Electron capture from hydrogen (n = 2) into Mg¹¹⁺ (n = 17)

An electron in ℝ³ has H = −½Δ − 12/r_A − 1/r_B in atomic units, with A and B fixed R apart. In ξ = (r_A+r_B)/R and η = (r_B−r_A)/R, the level 17uσ of MgH¹²⁺ has axial angular momentum m = 0, one node in ξ and 15 nodes in η, and 18vσ has one more in η (the names are those of the united atom). How close do their energies E come for 70 ≤ R ≤ 100?

Bounds are rounded outwards (lower ones down, upper ones up). Percentages and the tables' bounds on the gap come from the printed numbers.

A's n = 17 parabolic state with n₁ = 1, n₂ = 15 has E ≈ −0.2491 − 1/R − 119/(4R²) − 891.1/R³, and B's n = 2 state with n₂ = 0 has E ≈ −1/8 − 12/R + 36/R² − 72/R³. To order 1/R these uncertified curves meet at 11/(287/2312) = 88.6, and with all their terms at 81.1. Their combinations have 15 + 0 = 15 or 16 nodes in η.

With E = −2p²/R², 2r_Ar_B(H−E) is the sum of X = −∂(ξ²−1)∂ + p²(ξ²−1) − 13Rξ on ξ > 1 and Y = −∂(1−η²)∂ + p²(1−η²) − 11Rη on |η| < 1. Both levels use X's second eigenvalue α, with Y's 16th or 17th β. Those never coincide, so 17uσ and 18vσ can't cross. As α + β grows with p and vanishes at a level, the level is above a trial energy exactly when α + β > 0 there. On Laguerre and Legendre series, X and Y are diagonal plus a sum of squares. Dropping the squares beyond a cut gives exact floors under α and β, and zeroing the coefficients beyond it gives ceilings.
At R = 80.49874 and p = 29.516205, 17uσ has α ≤ −925.30974 and β ≤ 925.30964, so α + β ≤ −0.0001, and 18vσ has α ≥ −925.30975 and β ≥ 925.30987, so α + β ≥ 0.00012. In Y, 871.2(1−η²) − 885.5η crests at η = −0.51 with the value 1096.2, 170.9 above 17uσ's β ≈ 925.3, so the electron has to tunnel from B to A.

At 80.49874, cuts at N Laguerre and L Legendre terms give:
N | L | 17uσ | 18vσ | apart by at least | time
4 | 41 | [−0.305, −0.268] | [−0.290, −0.262] | overlap | 40 ms
5 | 45 | [−0.2707, −0.2688] | [−0.2691, −0.2683] | overlap | 40 ms
5 | 49 | [−0.26903, −0.26888] | [−0.26895, −0.26888] | overlap | 30 ms
6 | 53 | [−0.2688910, −0.2688889] | [−0.2688895, −0.2688887] | overlap | 40 ms
7 | 53 | [−0.268889031, −0.268888964] | [−0.268888846, −0.268888786] | 0.000000118 | 40 ms
8 | 57 | [−0.268888975, −0.268888974] | [−0.268888797, −0.268888796] | 0.000000177 | 30 ms

From 70 to 100 the two trade places. The last column has each one's probability (uncertified) of being on B's side of the crest in Y's potential.
R | 17uσ | 18vσ | gap ≤ | on B
70 | [−0.290, −0.289] | [−0.275, −0.274] | 0.016 | >0.99, <0.01
80.4985 | [−0.26888933, −0.26888932] | [−0.26888896, −0.26888895] | 3.8×10⁻⁷ | 0.94, 0.06
80.49865 | [−0.26888909, −0.26888908] | [−0.26888888, −0.26888887] | 2.2×10⁻⁷ | 0.77, 0.23
80.49874 | [−0.2688889745, −0.2688889744] | [−0.2688887963, −0.2688887962] | 1.79×10⁻⁷ | 0.49, 0.51
80.49885 | [−0.26888889, −0.26888888] | [−0.26888866, −0.26888865] | 2.4×10⁻⁷ | 0.18, 0.82
80.499 | [−0.26888881, −0.26888880] | [−0.26888842, −0.26888841] | 4.0×10⁻⁷ | 0.05, 0.95
100 | [−0.264, −0.263] | [−0.242, −0.241] | 0.023 | <0.01, >0.99

A table says nothing between its rows, but the product RE falls as R grows, by the virial theorem. So on a stretch [x, y] the gap is at least (y × 18vσ's floor at y − x × 17uσ's ceiling at x)/y. For instance,
on [92.9, 100], (92.9×0.264 − 100×0.242)/100 ≥ 0.00325;
on [88.4, 92.9], (88.4×0.266 − 92.9×0.251)/92.9 ≥ 0.00211;
on [85.6, 88.4], (85.6×0.267 − 88.4×0.2565)/88.4 ≥ 0.00204;
on [80.498759, 80.498787], (80.498759×0.268888955 − 80.498787×0.268888741)/80.498787 ≥ 1.20×10⁻⁷;
on [80.498733, 80.498759], (80.498733×0.268888981 − 80.498759×0.268888775)/80.498759 ≥ 1.19×10⁻⁷;
on [80.498706, 80.498733], (80.498706×0.268889012 − 80.498733×0.268888804)/80.498733 ≥ 1.17×10⁻⁷;
on [70.3, 74.3], (70.3×0.289 − 74.3×0.2717)/74.3 ≥ 0.00174;
on [70, 70.3], (70×0.289 − 70.3×0.274)/70.3 ≥ 0.0137.
60 stretches prove a gap of at least 1.00×10⁻⁷, 82 stretches (3.6 s) prove 1.65×10⁻⁷, and 120 stretches (5.4 s) prove 1.75×10⁻⁷. So the least gap is in [1.75×10⁻⁷, 1.79×10⁻⁷], which fixes it to 2.3%; its top end is 0.00014% of hydrogen's n = 2 binding energy.

The slopes of the two series differ by 11/R² − 132/R³ − 2457/R⁴ = 0.00139 at R = 80.5. With that, Landau–Zener theory (no bound) gives even odds of capture in one passage at the radial speed π(1.79×10⁻⁷)²/(2 ln 2 × 0.00139) = 5.2×10⁻¹¹.